Is there a gap in a qutrit chain with the moves 01 ↔ 02 and 11 ↔ 21?

Each site of an infinite chain has the states |0⟩, |1⟩, |2⟩, and H = Σhᵢ, where hᵢ acts on 2 consecutive sites as P₁ + P₂ + (1/2)P₃, with orthogonal projectors on
P₁: |01⟩ − 2|02⟩
P₂: 2|11⟩ + |21⟩
P₃: the span of |10⟩, |12⟩, |20⟩
Bound Δ, the infimum of the positive spectrum over all finite defects and domain walls between zero-energy states.

All bounds are rounded outwards (lower ones down, upper ones up). The percentage width comes from the printed bounds, as does the percentage after “at least”, which is rounded down.

The moves conserve the count N(1) + N(2). Up to period 3, the repeating patterns on which no term acts are 0 and 2.

Upper bounds. H maps a finite defect in such patterns only to other shapes and positions of it, and any positive level among these is at least Δ. A search of hundreds of defects for low levels gave these examples:
- …222 0 222… and …222 01 222… form a closed class, which stays in place. On it 10H = [[13,−4], [−4,12]]. Here the lowest level is (25 − √65)/20 ≤ 0.8469.
- …222 000… cannot move. On it H = 1/2.
- …000 222… and …000 1 222… form a closed class, which stays in place. On it 10H = [[8,−4], [−4,7]]. Here the lowest level is (15 − √65)/20 ≤ 0.346888.

On 3 sites, h₁+h₂ splits the strings on which it acts into connected classes:
001 002: [[1,−2], [−2,4]]/5, eigenvalues 0, 1
010 020 (and 4 more with this spectrum): [[7,−4], [−4,13]]/10, eigenvalues 1/2, 3/2
011 021: [[1,0], [0,1]], eigenvalues 1 (×2)
012 022: [[7,−4], [−4,8]]/10, characteristic polynomial 10x² − 15x + 4, eigenvalues (15 − √65)/20, (15 + √65)/20
100 (and 3 more with this spectrum): 1/2
111 121 211 221: [[16,4,4,0], [4,7,0,0], [4,0,10,4], [0,0,4,2]]/10, characteristic polynomial 250x⁴ − 875x³ + 900x² − 275x + 4, eigenvalues 0.0153, 0.524, 1.04, 1.92
120: 1

A short certificate, checked exactly, is M = 0.75{h₁,h₂} + 0.25{h₂,h₃} + {h₁,h₃} + ΣᵢΣ_P aᵢ(P) g(P) Pᵢ ≥ 0, where h = Σg(P) P:
projector | g | a₁, a₂, a₃ | g − Σa
P₁ | 1 | 0.49, 0.17, 0.01 | 0.33
P₂ | 1 | −0.2, 0.5, 0.37 | 0.33
P₃ | 1/2 | 0.01, 0.12, 0.04 | 0.33
The anticommutators have total weight 1 at each distance up to 2, as in H², and farther terms commute and have products ≥ 0. So the translates of M add up to at most H² − 0.33H, and Δ ≥ 0.33.

Lower bounds. Let εₘ be the least nonzero level of m consecutive terms with open ends. Terms more than 1 apart commute, so their products are ≥ 0, and ‖h‖ ≤ 1. Squaring the block and adding its translates, as Knabe did, then gives Δ ≥ (mεₘ − 1)/(m − 1), which no length below makes positive. More flexibly, a semidefinite program makes Σᵢⱼhᵢhⱼ/(m − |i − j|) − γΣhᵢ/m + Y⊗1 − 1⊗Y ≥ 0 on the block, where Y acts on the excited states of m − 1 terms, within each class of strings that they connect. Over all translates Y cancels and only distant products are missing, so H² ≥ γH and Δ ≥ γ.
m | largest matrix | εₘ ≥ | in the class of | unknowns in Y | γ | seconds
2 | 4 | 0.0153 | 111 | 5 | fails (≈ −0.85) | 0.02
3 | 8 | 0.0170 | 1111 | 37 | 0.346887 | 0.09
4 | 16 | 0.0172 | 11111 | – | not run | 0.04
5 | 32 | 0.0172 | 111111 | – | not run | 0.1
6 | 64 | 0.0172 | 1111111 | – | not run | 0.3
7 | 128 | 0.0172 | 11111111 | – | not run | 0.7

What mattered at m = 3. Each version of that inequality is limited by a worst block state (uncertified), whose products at distance 0, 1, … add up to about the best γ, in units of its energy. With Y = 0 it has 4, 56, 40% of its energy on successive terms, whereas Y forces equal shares.
version | % of its energy in the leading parts of h | products by distance | γ
Y = 0 | P₂: 92, P₃: 8 | 0.961, −1.448, 0.108 | none
no products beyond distance 1 | P₃: 81, P₁: 19 | 0.595, −0.248 | 0.346887
full | P₃: 81, P₁: 19 | 0.595, −0.248, ≈0 | 0.346887

So 0.346887 ≤ Δ ≤ 0.346888, a width of under 0.001% of the upper bound. The level ε₇ ≤ 0.0173, with ≈0, ≈0, ≈0, <1, 6, 56, 38% of its energy on successive terms, lies at least 95% below Δ: the ends put it inside the bulk gap.